SU(2) electrons at fillings 1/5, 3/5 and 11/10 of bilayer graphene's N = 2 Landau level, between two metal gates

Electrons with two degenerate flavours on the infinite plane are confined to bilayer graphene's N = 2 Landau level, with ν particles per flux quantum. Lengths are in magnetic lengths ℓ, and energies in e²/ℓ. Metal planes lie at distance 4 on both sides. The pair potential is v(r) = Σⱼ (−1)ʲ/√(r² + 64j²), summed over all integers j, with transform v̂(k) = 2π tanh(4k)/k. The level's form factor is F = 1 − (1/2)x + (1/16)x², with x = k². We bound ε, the least interaction energy per particle less the uniform mean field, over all flavour states, in this projected model.

Bounds are rounded outwards: lower ones and their terms down, and upper ones (the trial states' energies) up. Gaps and percentages come from the printed numbers.

The guiding centres Rⱼ have a structure factor s = ⟨|Σⱼ exp(ik·Rⱼ)|²⟩/N ≥ 0, averaged over angles and without the mean density's peak. Write x = k² and [f] = ∫s f exp(−x/2) dx. A particle has on average aₘ = 2ν − 2(−1)ᵐ + [Lₘ] ≥ 0 partners of relative angular momentum m, with Laguerre's Lₘ(x). Swapping a pair's flavours gives −(−1)ᵐ, so the SU(2) generators' structure factor, also nonnegative, has moments [Lₘ]′ = 3 − (3/2)aₘ for even m and −3 + (1/2)aₘ for odd m. Pairs of holes can't be negative in number either, so aₘ ≥ 12 − 12/ν for odd m and 4 − 4/ν for even m. With U = (1 − (1/2)x + (1/16)x²)² v̂/(4π), ε = ε₀ + [U]/2, where ε₀ = −½∫U exp(−x/2) dx = −0.29257, rounded down. Since s ≥ 0, any W ≤ U has [W] ≤ [U], and any Y ≥ 0 has [Y] ≥ 0. A certificate is a W whose moment the constraints bound from below. Interval arithmetic proves each inequality for all x > 0.

ν = 1/5.
W = 0.20535L₀ + 0.1189L₁ + 0.0719L₂ + 0.0221L₃ + 0.0216L₄ + 0.0044L₅ = 0.44425 − 0.4374x + 0.3118x²/2 − 0.1525x³/6 + 0.0436x⁴/24 − 0.0044x⁵/120 ≤ U
Y = 0.0001L₀ ≥ 0

x | 0.5 | 1 | 1.5 | 2.5 | 4 | 5.7 | 9.5 | 13.8
U | 0.4116 | 0.1581 | 0.0623 | 0.0063 | 0 | 0.0068 | 0.5799 | 4.849
W | 0.2615 | 0.1391 | 0.0621 | −0.0046 | −0.0101 | 0.0063 | 0.5270 | 4.835
Y | 0.0001 | 0.0001 | 0.0001 | 0.0001 | 0.0001 | 0.0001 | 0.0001 | 0.0001

So [W] − [Y]′ = 0.3066 − 0.8885ν + 0.2055a₀ + 0.1189a₁ + 0.0719a₂ + 0.0221a₃ + 0.0216a₄ + 0.0044a₅, and ε ≥ −0.29257 + 0.06445 = −0.22812.

ν = 3/5.
W = 0.00191L₂ + 0.00171L₄ + 0.00202L₆ + 0.00068L₇ = 0.00632 − 0.02754x + 0.05675x²/2 − 0.07104x³/6 + 0.05581x⁴/24 − 0.0264x⁵/120 + 0.00678x⁶/720 − 0.00068x⁷/5040 ≤ U

x | 0.5 | 1 | 2 | 3.2 | 5.4 | 7 | 10 | 15
U | 0.4116 | 0.1581 | 0.0221 | 0.0004 | 0.0032 | 0.0598 | 0.8005 | 7.383
W | −0.0017 | −0.0026 | 0.0008 | 0.0004 | 0.0032 | 0.0253 | 0.0500 | 0.8886

So [W] = 0.00992 − 0.01264ν + 0.00191a₂ + 0.00171a₄ + 0.00202a₆ + 0.00068a₇, and ε ≥ −0.29257 + 0.00116 = −0.29141.

ν = 11/10. No short certificate was found that gains much.

Upper bounds come from Hartree–Fock states with full flavours and one partly filled. Uniform occupation f of a flavour gives its particles fε₀. Each crystal starts as named and is iterated towards self-consistency, which changes its pattern where marked. One crystal that converged poorly, and one with nearly the same aₘ as another, are left out.

State | ν = 1/5 | ν = 3/5 | ν = 11/10
uniform occupation | −0.0585 | −0.1755 | −0.2686
stripes | −0.1719 (period 5.2) | −0.2447 (period 4.3) | −0.2768 (period 6.4)
triangular Wigner crystal | −0.2069 | −0.2558 (of holes) | −0.2793
triangular crystal of 2-particle bubbles | – | −0.2451 (of holes) | −0.2784 (relaxed to a honeycomb)
triangular crystal of 3-particle bubbles | – | −0.2268 (of holes) | –
triangular crystal of 4-particle bubbles | – | −0.2058 (of holes) | –

Optimized lower bounds follow, first from the pair constraints up to a given m, and last with one group of them left out.

Constraints | ν = 1/5 | ν = 3/5 | ν = 11/10 | Time
s ≥ 0 alone | −0.2926 | −0.2926 | −0.2926 | –
m ≤ 1 | −0.2876 | −0.2926 | −0.2926 | 0.05 s
m ≤ 3 | −0.2553 | −0.2926 | −0.2926 | 0.08 s
m ≤ 5 | −0.2277 | −0.2926 | −0.2926 | 0.09 s
m ≤ 7 | −0.2256 | −0.2914 | −0.2926 | 0.1 s
m ≤ 11 | −0.2256 | −0.2914 | −0.2925 | 0.2 s
m ≤ 15 | −0.2254 | −0.2914 | −0.2925 | 0.3 s
m ≤ 19 | −0.2253 | −0.2914 | −0.2925 | 0.3 s
m ≤ 19 without aₘ ≥ 0 | −0.2926 | −0.2926 | −0.2925 | –
m ≤ 19 without the flavour channel | −0.2253 | −0.2914 | −0.2925 | –
m ≤ 19 without hole pairs | – | – | −0.2926 | –

With gaps relative to the best trial energy:
At ν = 1/5, −0.2253 ≤ ε ≤ −0.2069 (8.9%); at maximal polarization, the pair constraints of the one partly filled flavour give ε ≥ −0.2250.
At ν = 3/5, −0.2914 ≤ ε ≤ −0.2558 (14%); at maximal polarization, the pair constraints of the one partly filled flavour give ε ≥ −0.2829.
At ν = 11/10, −0.2925 ≤ ε ≤ −0.2793 (4.7%); at maximal polarization, the pair constraints of the one partly filled flavour give ε ≥ −0.2798.

The first amplitudes at the relaxations' optima are uncertified, and 0 means under 0.0005. They're left out for ν = 11/10.

m | 0 | 1 | 2 | 3 | 4 | 5 | 6 | 7
pseudopotential Vₘ | 0.450 | 0.315 | 0.234 | 0.156 | 0.133 | 0.0958 | 0.0758 | 0.0621
ν = 1/5: aₘ with pair constraints | 0 | 0 | 0 | 0 | 0 | 0 | 0 | 0
in the best trial state | 0 | 0.01 | 0 | 0.17 | 0 | 0.71 | 0 | 1.38
ν = 3/5: aₘ with pair constraints | 0.29 | 0.34 | 0 | 4.79 | 0 | 2.42 | 0 | 0
in the best trial state | 0 | 1.72 | 0 | 2.67 | 0 | 2.74 | 0 | 2.19